Ground-state bootstrap of a star of quartic oscillators

On the whole of ℝ⁴, with ħ = 1, H = ½(p_x² + p_y² + p_z² + p_w²) + V and
  V = (x² + y² + z² + w²) + (x⁴ + y⁴ + z⁴ + w⁴) + 3(x²w² + x²y²) + (x − z)² + 0.25(x + y + z + w).
Bound the ground energy E₀ on both sides.

Bounds, including derived ones, are rounded outwards (lower ones down, upper ones up). Widths, growth factors and percentages come from the printed numbers, and keep two significant digits.

Expanded, V = x⁴ + 3x²y² + 3x²w² + y⁴ + z⁴ + w⁴ + 2x² − 2xz + y² + 2z² + w² + 0.25x + 0.25y + 0.25z + 0.25w. The ground state is invariant under (y, w) → (w, y). The partial derivatives of V are
  V_x = 4x³ + 6xy² + 6xw² + 4x − 2z + 0.25
  V_y = 6x²y + 4y³ + 2y + 0.25
  V_z = 4z³ − 2x + 4z + 0.25
  V_w = 6x²w + 4w³ + 2w + 0.25
Stationarity, ⟨[H, O]⟩ = 0, gives
  O = xp_x: ⟨p_x²⟩ = 4⟨x⁴⟩ + 6⟨x²y²⟩ + 6⟨x²w²⟩ + 4⟨x²⟩ − 2⟨xz⟩ + 0.25⟨x⟩
  O = yp_y: ⟨p_y²⟩ = 6⟨x²y²⟩ + 4⟨y⁴⟩ + 2⟨y²⟩ + 0.25⟨y⟩
  O = zp_z: ⟨p_z²⟩ = 4⟨z⁴⟩ − 2⟨xz⟩ + 4⟨z²⟩ + 0.25⟨z⟩
  O = p_x: 4⟨x³⟩ + 6⟨xy²⟩ + 6⟨xw²⟩ + 4⟨x⟩ − 2⟨z⟩ + 0.25 = 0
  O = p_y: 6⟨x²y⟩ + 4⟨y³⟩ + 2⟨y⟩ + 0.25 = 0
  O = xp_y − yp_x: 2⟨x³y⟩ − 2⟨xy³⟩ − 6⟨xyw²⟩ − 2⟨xy⟩ + 2⟨yz⟩ + 0.25⟨x⟩ − 0.25⟨y⟩ = 0
So E₀ = ⟨ε⟩, with ε = 3x⁴ + 9x²y² + 9x²w² + 3y⁴ + 3z⁴ + 3w⁴ + 4x² − 4xz + 2y² + 4z² + 2w² + 0.375x + 0.375y + 0.375z + 0.375w.

Every state has ⟨O†O⟩ ≥ 0, and the ground state also has ⟨O†[H, O]⟩ ≥ 0, as O cannot lower its energy. For O = ∂_x + W, with a polynomial W, these are ⟨P⟩ ≥ 0 and ⟨N⟩ ≥ 0, where
  P = xV_x + W² − W_x, N = ½V_xx − 2WV_x + 0.5|∇W|², and likewise in the other variables.

From below:
  O = ∂_x + 0.1 + 2.5x − 0.4z − 0.1x² − 0.1xy − 0.1xw: P₁ = 4.01x⁴ + 0.02x³y + 0.02x³w + 6.01x²y² + 0.02x²yw + 6.01x²w² − 0.5x³ − 0.5x²y + 0.08x²z − 0.5x²w + 0.08xyz + 0.08xzw + 10.23x² − 0.02xy − 4xz − 0.02xw + 0.16z² + 0.95x + 0.1y − 0.08z + 0.1w − 2.49
  O = ∂_y + 0.1 + 1.9y − 0.1x² − 0.1xy − 0.1y²: P₂ = 0.01x⁴ + 0.02x³y + 6.03x²y² + 0.02xy³ + 4.01y⁴ − 0.38x²y − 0.38xy² − 0.38y³ − 0.02x² − 0.02xy + 5.59y² + 0.1x + 0.83y − 1.89
  O = ∂_z + 0.1 − 0.4x + 2.2z − 0.1z²: P₃ = 4.01z⁴ + 0.08xz² − 0.44z³ + 0.16x² − 3.76xz + 8.82z² − 0.08x + 0.89z − 2.19
  O = ∂_w + 0.1 + 1.9w − 0.1x² − 0.1xw − 0.1w²: P₄ = 0.01x⁴ + 0.02x³w + 6.03x²w² + 0.02xw³ + 4.01w⁴ − 0.38x²w − 0.38xw² − 0.38w³ − 0.02x² − 0.02xw + 5.59w² + 0.1x + 0.83w − 1.89
  ε − 0.5P₁ − 0.5P₂ − 0.5P₃ − 0.5P₄ = 0.985x⁴ − 0.02x³y − 0.02x³w + 2.98x²y² − 0.01x²yw + 2.98x²w² − 0.01xy³ − 0.01xw³ + 0.995y⁴ + 0.995z⁴ + 0.995w⁴ + 0.25x³ + 0.44x²y − 0.04x²z + 0.44x²w + 0.19xy² − 0.04xyz − 0.04xz² − 0.04xzw + 0.19xw² + 0.19y³ + 0.22z³ + 0.19w³ − 1.175x² + 0.02xy − 0.12xz + 0.02xw − 0.795y² − 0.49z² − 0.795w² − 0.16x − 0.09y − 0.03z − 0.09w + 4.23
This is 3.73 plus a sum of squares, whose exact Gram matrix has size 11.
Hence E₀ ≥ 3.73.

From above:
  O = ∂_x + 3.4x: N₅ = −27.2x⁴ − 40.8x²y² − 40.8x²w² − 21.2x² + 13.6xz + 3y² + 3w² − 1.7x + 7.78
  O = ∂_y + 2.8y: N₆ = −33.6x²y² − 22.4y⁴ + 3x² − 5.2y² − 1.4y + 4.92
  O = ∂_z + 2.8z: N₇ = −22.4z⁴ + 11.2xz − 16.4z² − 1.4z + 5.92
  O = ∂_w + 2.8w: N₈ = −33.6x²w² − 22.4w⁴ + 3x² − 5.2w² − 1.4w + 4.92
  −ε − 0.16N₅ − 0.2N₆ − 0.2N₇ − 0.2N₈ + 0.02V_x + 0.03V_y + 0.03V_z + 0.03V_w = 1.352x⁴ + 4.248x²y² + 4.248x²w² + 1.48y⁴ + 1.48z⁴ + 1.48w⁴ + 0.08x³ + 0.18x²y + 0.18x²w + 0.12xy² + 0.12xw² + 0.12y³ + 0.12z³ + 0.12w³ − 1.808x² − 0.416xz − 1.44y² − 0.72z² − 1.44w² − 0.083x − 0.035y − 0.015z − 0.035w − 4.3693
This is −5.3 plus a sum of squares, whose exact Gram matrix has size 11.
Hence E₀ ≤ 5.3.

Give weight 1 to x, y, z and w and weight 2 to each momentum. Both conditions, for all O up to a total weight, and stationarity, for products of two such O, form a semidefinite program in the moments. Its least and greatest ⟨H⟩ bound E₀, and its duals are checked exactly. The width between the bounds is relative to the zero-point energy, E₀ − min V ≈ 4.39.

constraints | free moments | lower | upper | width | seconds
⟨V⟩ with position moments only | 45 | −0.0604 | none | — | 0.05
weight 2, without ⟨O†[H, O]⟩ ≥ 0 | 39 | 3.82 | none | — | 0.09
weight 2 (19 operators) | 63 | 3.82 | 5.13 | 0.30 | 0.2
weight 3 (55 operators) | 235 | 4.3245 | 4.358 | 0.0076 | 8

Trial states give E₀ ≤ 4.360 (Hartree product) and E₀ ≤ 4.3267 (15 oscillator states a variable). The bootstrap's upper bound passes the first at weight 3.

With constraints left out at weight 3, each bound's distance from the opposite end of the best interval, [4.3245, 4.3267], grows by the factor in brackets:

restriction | lower | upper
momenta appear in no product | 4.3185 (×3.7) | 4.92 (×18)
no O above weight 2 mixes variables | 4.18 (×67) | 4.56 (×7.0)
⟨O†O⟩ only without momenta | 2.38 (×880) | 4.97 (×19)
⟨O†O⟩ only to weight 2 | 3.82 (×230) | 5.13 (×24)
no O of weight 3 acts on x | 4.13 (×89) | 4.62 (×8.8)

The same constraints bound other means. The further columns are uncertified.

mean of | certified at weight 3 | a loose optimum at weight 2, without ⟨O†[H, O]⟩ ≥ 0 | Hartree product state
x | [−0.0462, −0.0390] | −0.036 | −0.042
y | [−0.0500, −0.0436] | −0.039 | −0.046
z | [−0.0558, −0.0510] | −0.047 | −0.053
x² | [0.1758, 0.1800] | 0.21 | 0.17
y² | [0.2132, 0.2182] | 0.26 | 0.22
z² | [0.2053, 0.2083] | 0.24 | 0.20
xy | [0.0003, 0.0033] | 0.0010 | 0.0019
zw | [0.0013, 0.0036] | 0.0017 | 0.0025
yw | [−0.0001, 0.0046] | 0.0015 | 0.0021

The covariance of x and y is in [−0.0021, 0.0016], which leaves its sign open. The variance of x is at least 0.173, so the dipole sum rule makes its polarizability at least 4 × 0.173² ≥ 0.119. A Gaussian with variances 0.17, 0.21, 0.2 and 0.21, centred at (−0.04, −0.04, −0.05, −0.04), gives E₀ ≤ 4.3736, above the best upper bound by 1.1% of the zero-point energy.